Choosing N-representability conditions beyond P, Q and G: one O–H σ bond and three lone pairs of hydrogen thioperoxide

Hydrogen thioperoxide (H₂OS, SMILES OS). Bond lengths in Å: O–H3 0.96. We keep 8 electrons in 7 localized RHF/6-31G* orbitals, and freeze the other 18. Filled in the mean field: 1 = σ(O–H3), 2 = sp(O), 3 = p(O), 4 = p(S). Empty: 5 = σ*(O–H3), 6 = outer p(O), 7 = outer sp(O). Outer orbitals lie beyond the valence shells.

H = Σ h_pq E_pq + ½ Σ (pq|rs)(E_pq E_rs − δ_qr E_ps), where E_pq = a_p†a_q + b_p†b_q, and a and b annihilate up and down electrons. Our bounds are for this finite model, defined by these rounded integrals, with h_pq = h_qp, (pq|rs) = (qp|rs) = (rs|pq) and all others zero. Repulsion integrals under 12 were replaced by their mean field. All energies are in millihartree.
h11 = −4740, h22 = −4684, h33 = −4400, h44 = −2457, h55 = −3262, h66 = −2810, h77 = −2708, h12 = −327, h13 = 2, h14 = 33, h15 = −747, h17 = −105, h24 = −57, h25 = −22, h27 = 806, h34 = 20, h36 = 855, h47 = −137, h56 = 4, h57 = −92, h67 = −4
(11|11) = 855, (11|22) = 586, (11|33) = 647, (11|44) = 257, (11|55) = 712, (11|66) = 558, (11|77) = 504, (22|22) = 891, (22|33) = 706, (22|44) = 261, (22|55) = 524, (22|66) = 613, (22|77) = 721, (33|33) = 755, (33|44) = 276, (33|55) = 548, (33|66) = 643, (33|77) = 589, (44|44) = 474, (44|55) = 239, (44|66) = 269, (44|77) = 257, (55|55) = 676, (55|66) = 488, (55|77) = 456, (66|66) = 584, (66|77) = 534, (77|77) = 632
(12|12) = 30, (13|13) = 60, (15|15) = 179, (16|16) = 20, (17|17) = 13, (23|23) = 92, (25|25) = 39, (26|26) = 34, (27|27) = 165, (35|35) = 24, (36|36) = 154, (37|37) = 26, (56|56) = 22, (57|57) = 22, (67|67) = 50
(11|12) = 29, (11|14) = 12, (11|15) = 97, (11|17) = 25, (11|25) = 50, (11|27) = −125, (11|36) = −152, (11|47) = 20, (11|57) = 42, (22|12) = 27, (22|15) = 166, (22|17) = 17, (22|25) = −35, (22|27) = −233, (22|36) = −200, (22|47) = 26, (33|12) = 30, (33|15) = 165, (33|17) = 23, (33|27) = −169, (33|36) = −201, (33|47) = 23, (33|57) = 21, (44|15) = 21, (55|15) = 17, (55|25) = 42, (55|27) = −108, (55|36) = −123, (55|47) = 17, (55|57) = 45, (66|12) = 23, (66|15) = 130, (66|17) = 18, (66|27) = −141, (66|36) = −160, (66|47) = 19, (66|57) = 17, (77|12) = 17, (77|15) = 128, (77|17) = 15, (77|25) = −29, (77|27) = −162, (77|36) = −145, (77|47) = 21
(12|15) = 25, (12|25) = 23, (12|36) = −16, (12|57) = −13, (13|16) = −14, (13|23) = 41, (13|26) = −17, (13|35) = 30, (13|56) = −31, (13|67) = 23, (15|17) = 18, (15|25) = −15, (15|27) = −78, (15|36) = −98, (16|23) = −13, (16|35) = −18, (23|26) = −37, (23|35) = 17, (23|37) = −16, (23|56) = −22, (23|67) = 60, (26|37) = 27, (26|67) = −19, (27|36) = 118, (27|57) = −21, (35|56) = −16, (36|57) = −15, (56|67) = −14

How cheaply can we bound the energy E of the lowest singlet to within 1? The variational 2-RDM (two-electron reduced density matrix) lower bound, or bootstrap, is a semidefinite program. Its unknowns are the one- and two-body moments (expectation values), and it minimizes ⟨H⟩ under conditions that the true state meets. The moments that it finds, the minimizer, need not be those of any state. They can be taken real, and averaged over spin rotations. We start with the sum rules ⟨N⟩ = 8, ⟨E_pq N⟩ = 8⟨E_pq⟩ and ⟨S²⟩ = 0, and with ⟨O†O⟩ ≥ 0 for every O that removes two electrons (the P condition), adds two (Q) or moves one (G). At each step we try further conditions, going on to larger ones, up to a limit, if none gains much. We shortlist them by their results, and from that list keep the cheapest that meets the target, or else the cheapest that gains at least two thirds as much as the best.

For orbital 1, say, α1 = a1†a1, β1 = b1†b1, α1′ = 1 − α1, n1 = E11, m1 = 2 − n1, S1 is its spin, and z1, s1 and d1 project on zero, single and double occupation. A configuration lists the number of electrons in each orbital. The upper bound comes from a truncated configuration-interaction (CI) trial state, here multireference CISD (up to two electrons moved from 2222000 or 0222200), at −19083.17. Its main configurations, with their weights rounded down, are 2222000 97.7%, 0222200 0.66%, 2112011 0.37%, 1212110 0.32%, 2202020 0.29%, 2022002 0.23%. We build several such states with the help of full CI, which is affordable here, and pick one with a small error. Full CI also guides the search, by showing how much is left to gain. Numbers are computed in floating point unless they are called proved. Proved bounds are rounded outwards. Unproved energies and gains can be off by 1 in their last digit, as we round them so that they add up. Working uses the printed numbers, an expectation value given without working uses the unrounded moments, and a 0 may be a small number rounded.

Step 1. P, Q and G give −19086.57, which leaves a gap of 3.40. We show a few of the moments, rounded, in units of 10⁻⁵. We mostly pick ones that differ a lot from the trial state's, or that a test below depends on.
moment | meaning | trial state | minimizer
z3 | p(O) empty | 322 | 341
m1n5 | holes in σ(O–H3) times electrons in σ*(O–H3) | 3438 | 3752
m3n6 | holes in p(O) times electrons in outer p(O) | 1893 | 2214
S1·S2 | spin correlation of σ(O–H3) and sp(O) | −79 | 33
S1·S3 | spin correlation of σ(O–H3) and p(O) | −101 | −217
E21² | a pair from σ(O–H3) to sp(O) | 362 | 662
E62E73 | electrons from sp(O) to outer p(O) and from p(O) to outer sp(O) | 2139 | 552
Against the trial state, the minimizer changes the terms of H that move no electrons by +5.5. Among the others, it saves most on moving two electrons from sp(O) and p(O) to outer p(O) and outer sp(O) (−3.1), then two electrons from σ(O–H3) and p(O) to σ*(O–H3) and outer p(O) (−2.6), then a pair from sp(O) to σ*(O–H3) (−1.0).
With K = n5 + n6 + n7 electrons excited, ⟨K(K − 1)⟩/⟨K⟩ would be 1 for double excitations alone. It is 1.02 in the trial state and 1.41 in the minimizer, whose excitations come in larger bunches.

To find the numbered tests, we scan thousands of simple inequalities at the minimizer, and pick a few that it breaks, favouring short ones with a large estimated gain. For contrast, we sometimes add one that it meets.

(1) Let T = S1 + S4 + S5, the spin of σ(O–H3), p(S) and σ*(O–H3), and X = s1 − s4 − s5. If just 1 is singly occupied, X = 1 and a spin is left over, so T² ≥ ¾. Otherwise X ≤ 0. So T² ≥ ¾X.
⟨T² − ¾X⟩ = ⟨(3/2) s4 + (3/2) s5 + 2 S1·S4 + 2 S1·S5 + 2 S4·S5⟩ = (3/2)(4) + (3/2)(493) + 2(−2) + 2(−345) + 2(0) = 51.5, so it holds. The trial state gives 91.

Erdahl's T1 condition is ⟨O†O + OO†⟩ ≥ 0 for any sum O of products of three annihilators. The three-body terms cancel.
(2) This tests the amplitude for moving a pair from σ(O–H3) to sp(O) with the T1 operators u = a1b1a5, v = a2b2a5 and w = a1b1a7, writing (u,v) for ⟨u†v + vu†⟩.
(u,u) = ⟨α1β1α5 + α1′β1′α5′⟩ = ⟨α5 + α1′β1′ − α1′α5 − β1′α5⟩ = 1149 + 766 − 1053 − 823 = 39
(v,v) = ⟨α2β2α5 + α2′β2′α5′⟩ = ⟨α5 + α2′β2′ − α2′α5 − β2′α5⟩ = 1149 + 390 − 249 − 229 = 1061
(w,w) = ⟨α1β1α7 + α1′β1′α7′⟩ = ⟨α7 + α1′β1′ − α1′α7 − β1′α7⟩ = 607 + 766 − 148 − 122 = 1103
(u,v) = ⟨a2†b2†b1a1⟩ = 331
(u,w) = ⟨a7†a5 − a7†a5α1′ − a7†a5β1′⟩ = 153 − 92 − 146 = −85
(v,w) = 0
For O = 8u − 2v + w, (O,O) = 64(39) + 4(1061) + 1103 − 32(331) + 16(−85) − 4(0) = −4109, which is impossible. The trial state gives 3260. Mixing in 4109/7369 ≈ 56% of the trial state would repair it, so alone it can close at most that much of the gap.

(3) X = m3 − n6, or 2 less the electrons in p(O) and outer p(O), takes integer values, so X² ≥ X.
⟨X⟩ = ⟨m3 − n6⟩ = 1550 − 1497 = 53
⟨X²⟩ = ⟨m3 + n6 + 2 z3 + 2 d6 − 2 m3n6⟩ = 1550 + 1497 + 2(341) + 2(351) − 2(2214) = 3
⟨½X(X − 1)⟩ = ½(3) − ½(53) = −25, which is impossible. The trial state gives 70.

T2 is like T1, but for products of a creator followed by two annihilators. T2′ extends T2 by letting each of its two squares add its own single annihilators, on any of the same orbitals, to O. Braces limit O to some orbitals. Three sets in braces give the orbitals for each of O's three factors. We can ask that a few orbitals have a positive reduced density matrix, with only the electron numbers and spins that the other orbitals can complete. Its higher moments are new unknowns, shared with any other condition on those orbitals.
A condition's cost is its number of Lagrange multipliers: one for an equation or inequality, and r(r + 1)/2 for each spin block with r rows, which makes 3724 for P, Q and G. Its least eigenvalue is that of its matrix at the current minimizer, in the moments' units, with a row for each distinct product of operators. Its gain is the rise in the bound when we add it and solve again. A density matrix has a row for each allowed state. Higher moments are chosen to make the least eigenvalue as large as possible, even where kept conditions share them.
To search for good orbitals for a type of condition, we estimate the gains of many choices, solve with up to three of the most promising, and list the best. Other candidates may just take the orbitals of a numbered test. In all we solve with 16 conditions, and list 8.
condition | cost | least eigenvalue | gain
(2) alone | 1 | – | 0.10
density matrix of {3,6} | 15 | −4.3 | 0.02
T1 on {1,2}{1,2}{5,7} | 39 | −79 | 0.17
density matrix of {1,2,5} | 105 | −6.3 | 0.42
T1 on {1,2,5,7} | 220 | −114 | 0.61
T1 on {6,7}{1,2,3}{5,6,7} | 345 | −153 | 0.66
T2 on {3,6}†{1,2,5}{1,2,5,7} | 543 | −144 | 0.54
T2′ on {1,2,7} | 606 | −104 | 0.29
We keep T1 on {1,2,5,7}, and the gap falls to 2.79.

Step 2.
moment | meaning | trial state | minimizer
d7 | outer sp(O) doubly occupied | 248 | 308
m3n5 | holes in p(O) times electrons in σ*(O–H3) | 435 | 772
m3n7 | holes in p(O) times electrons in outer sp(O) | 419 | 709
S1·S2 | spin correlation of σ(O–H3) and sp(O) | −79 | −7
E72E63 | electrons from sp(O) to outer sp(O) and from p(O) to outer p(O) | −11530 | −12539
⟨K(K − 1)⟩/⟨K⟩ is 1.31, against 1.02 in the trial state.

(4) W = 3 S2·S7 − 5 S3·S7 vanishes unless outer sp(O) has an unpaired electron. If only orbital 2 has one too, W ≥ −9/4, and if only 3 has, W ≥ −5/4. If both have, W is −½ in the quartet and −3 or 4 in the doublets. So W ≥ −3 s7.
⟨3 s7 + 3 S2·S7 − 5 S3·S7⟩ = 3(575) + 3(−390) − 5(147) = −180, which is impossible. The trial state gives 185. So alone it can close at most 180/365 ≈ 49% of the gap.

(5) This tests the amplitude for moving two electrons from sp(O) and outer p(O) to p(O) and outer sp(O) with the T1 operators u = a2a3b7, v = a1a3b5 and w = a2b2a6.
(u,u) = ⟨α2α3β7 + α2′α3′β7′⟩ = ⟨β7 + α2′α3′ − α2′β7 − α3′β7⟩ = 595 + 95 − 298 − 226 = 166
(v,v) = ⟨α1α3β5 + α1′α3′β5′⟩ = ⟨β5 + α1′α3′ − α1′β5 − α3′β5⟩ = 1154 + 91 − 800 − 228 = 217
(w,w) = ⟨α2β2α6 + α2′β2′α6′⟩ = ⟨α6 + α2′β2′ − α2′α6 − β2′α6⟩ = 742 + 343 − 139 − 236 = 710
(u,v) = ⟨a2†b7†b5a1⟩ = 101
(u,w) = ⟨−a3†b7†b2a6⟩ = −365
(v,w) = 0
For O = 2u − v + w, (O,O) = 4(166) + 217 + 710 − 4(101) + 4(−365) − 2(0) = −273, which is impossible. The trial state gives 156.

Doublet or quartet limits O to that spin. A triangle inequality says that the probabilities of an occupation pattern on three spin orbitals and of its opposite have a nonnegative sum.
We solve with 18 conditions, and list 9.
condition | cost | least eigenvalue | gain
(4) alone | 1 | – | 0.02
(5) with any coefficients | 6 | −48 | 0.13
density matrix of {1,2,5} | 105 | −4.8 | 0.17
quartet T2 on {1,2,5}†{1,5,7}{2,5,7} | 171 | −39 | 0.12
(4) for every choice of orbitals | 210 | – | 0.02
T2′ on {1,2}†{1,2}{5,7} | 336 | −66 | 0.15
T2′ on {1,2,5} | 606 | −68 | 0.14
T1 on {3,6}{1,2,5,7}{1,2,5,7} | 606 | −125 | 0.73
all triangle inequalities | 728 | 2.1 | 0.00
We keep T1 on {3,6}{1,2,5,7}{1,2,5,7}, and the gap falls to 2.06.

Step 3. The unit is now 10⁻⁴.
moment | meaning | trial state | minimizer
m3 | holes in p(O) | 136 | 150
m3n6 | holes in p(O) times electrons in outer p(O) | 189 | 219
E32² | a pair from sp(O) to p(O) | 26 | 32
E61E53 | electrons from σ(O–H3) to outer p(O) and from p(O) to σ*(O–H3) | −235 | −161
E62E73 | electrons from sp(O) to outer p(O) and from p(O) to outer sp(O) | 214 | 155

(6) This tests the amplitude for moving a pair from σ(O–H3) to p(O) with the T1 operators u = a3b3a6, v = a1b1a6 and w = a2b2a6.
(u,u) = ⟨α3β3α6 + α3′β3′α6′⟩ = ⟨α6 + α3′β3′ − α3′α6 − β3′α6⟩ = 73 + 36 − 69 − 40 = 0
(v,v) = ⟨α1β1α6 + α1′β1′α6′⟩ = ⟨α6 + α1′β1′ − α1′α6 − β1′α6⟩ = 73 + 73 − 8 − 14 = 124
(w,w) = ⟨α2β2α6 + α2′β2′α6′⟩ = ⟨α6 + α2′β2′ − α2′α6 − β2′α6⟩ = 73 + 32 − 11 − 16 = 78
(u,v) = ⟨a3†b3†b1a1⟩ = 16
(u,w) = ⟨a3†b3†b2a2⟩ = 16
(v,w) = ⟨a2†b2†b1a1⟩ = 19
For O = 8u − v − w, (O,O) = 64(0) + 124 + 78 − 16(16) − 16(16) + 2(19) = −272, which is impossible. The trial state gives 61.

We solve with 33 conditions, and list 12. From a long list like this one we also drop some at random, but never the best of all.
condition | cost | least eigenvalue | gain
(6) with any coefficients | 6 | −4.7 | 0.15
T1 on {6}{1,2,3}{1,2,3} | 51 | −4.8 | 0.15
density matrix of {1,2,5} | 105 | −0.06 | 0.02
density matrix of {2,3,6} | 105 | −0.29 | 0.17
T1 on {6,7}{1,2,3}{1,3,6} | 370 | −5.1 | 0.19
T2 on {5,6,7}†{1,3}{5,6} | 378 | −1.9 | 0.04
T2′ on {2,3,6} | 606 | −1.7 | 0.07
T2 on {3,5,6,7}†{5,6}{1,3,5} | 1200 | −2.7 | 0.09
T1 on {1,6,7}{1,2,3,5}{1,2,3,5,6} | 1786 | −5.7 | 0.41
density matrices of {2,3,5,6} and {3,5,6,7} | 1804 | −0.15 | 0.34
T1 on {1,2,3,5,6,7} | 2695 | −6.2 | 0.53
T2′ on {3,6}†{1,3,5,6,7}{2,3,5,6,7} | 3705 | −3.9 | 0.23
The last addition has cut the gain of the density matrix of {1,2,5} from 0.17 to 0.02. We keep T1 on {1,6,7}{1,2,3,5}{1,2,3,5,6}, and the gap falls to 1.65.

Step 4.
moment | meaning | trial state | minimizer
m3 | holes in p(O) | 136 | 149
n6 | electrons in outer p(O) | 133 | 144
S1·S3 | spin correlation of σ(O–H3) and p(O) | −10 | −14
E62E73 | electrons from sp(O) to outer p(O) and from p(O) to outer sp(O) | 214 | 161
E71E52 | electrons from σ(O–H3) to outer sp(O) and from sp(O) to σ*(O–H3) | −362 | −456
Against the trial state, the minimizer changes the terms of H that move no electrons by +3.72. Among the others, it saves most on moving two electrons from σ(O–H3) and sp(O) to σ*(O–H3) and outer sp(O) (−1.29), then two electrons from sp(O) and p(O) to outer p(O) and outer sp(O) (−1.23), then two electrons from σ(O–H3) and p(O) to σ*(O–H3) and outer p(O) (−1.05).

We solve with 15 conditions, and list 10.
condition | cost | least eigenvalue | gain
density matrix of {1,2,5,7} | 902 | −0.07 | 0.14
quartet T2 on {1,2,3}†{1,3,5,6,7}{2,3,5,6,7} | 1035 | −0.87 | 0.03
T2′ on {1,2,3}†{1,2,3}{5,6,7} | 2589 | −0.87 | 0.05
T1 on {1,2,3,5,6,7} | 2695 | −1.4 | 0.12
T2′ on {2,3,6,7} | 2928 | −1.2 | 0.03
quartet T2 on {2,3,5,6,7}†{1,3,4,5,6,7}{2,3,4,5,6,7} | 5565 | −1.6 | 0.18
all of T1 | 6958 | −1.5 | 0.16
T2 on {1,2,3,5,6}†{1,2,3}{2,5,6,7} | 8210 | −1.2 | 0.09
T2′ on {1,2,3,6,7} | 10455 | −2.1 | 0.10
T2′ on {2,3,5,6,7}†{1,2,3,6,7}{1,2,3,5,6,7} | 20428 | −4.8 | 0.55
We keep T2′ on {2,3,5,6,7}†{1,2,3,6,7}{1,2,3,5,6,7}, and the gap falls to 1.10.

Step 5.
moment | meaning | trial state | minimizer
m2 | holes in sp(O) | 122 | 130
m3 | holes in p(O) | 136 | 144
n6 | electrons in outer p(O) | 133 | 141
E51E63 | electrons from σ(O–H3) to σ*(O–H3) and from p(O) to outer p(O) | 1086 | 1133
E72E63 | electrons from sp(O) to outer sp(O) and from p(O) to outer p(O) | −1153 | −1194

We solve with 7 conditions, and list 6.
condition | cost | least eigenvalue | gain
all triangle inequalities | 728 | 1.1 | 0.00
density matrix of {1,2,5,7} | 902 | −0.02 | 0.01
quartet T2 on {2,3,5,6,7}†{1,3,4,5,6,7}{2,3,4,5,6,7} | 5565 | −0.70 | 0.01
quartet T2 on {1,2,3,5,6}†{1,3,4,5,6,7}{2,3,4,5,6,7} | 5565 | −0.82 | 0.03
all of T1 | 6958 | −1.2 | 0.05
T2 on {1,2,3,4,5,6,7}†{1,3,5,6}{1,2,3,4,5,6,7} | 47341 | −2.2 | 0.16
We keep T2 on {1,2,3,4,5,6,7}†{1,3,5,6}{1,2,3,4,5,6,7}, and the gap falls to 0.94.

These five additions cost 70381, and meet the target. Leaving out each addition in turn would lose 0.00, 0.00, 0.01, 0.21 and 0.16. So T1 on {1,6,7}{1,2,3,5}{1,2,3,5,6}, the costliest that the target can spare, could now be dropped, which would save 1786 and leave a gap of 0.95. For comparison, P, Q and G would leave 1.49 with all of T1 at a cost of 6958, or 0.78 with all of T2′ at a cost of 74781.

For the conditions that we kept, the Lagrange multipliers write H as a constant plus terms with nonnegative expectation values (a sum-of-squares certificate, too long to print). Rounding them and the trial state, checking in exact arithmetic and rounding the result outwards proves −19084.12 ≤ E ≤ −19083.17.
Evaluating the certificate in the trial state shows where the remaining gap is, rounded so as to add up: 0.01 in P, 0.02 in Q, 0.38 in G, 0.38 in T2′ on {2,3,5,6,7}†{1,2,3,6,7}{1,2,3,5,6,7} and 0.15 in T2 on {1,2,3,4,5,6,7}†{1,3,5,6}{1,2,3,4,5,6,7}. The other conditions have under 0.01 each. Full CI gives −19083.86, so 0.69 of the gap is the trial state's own error.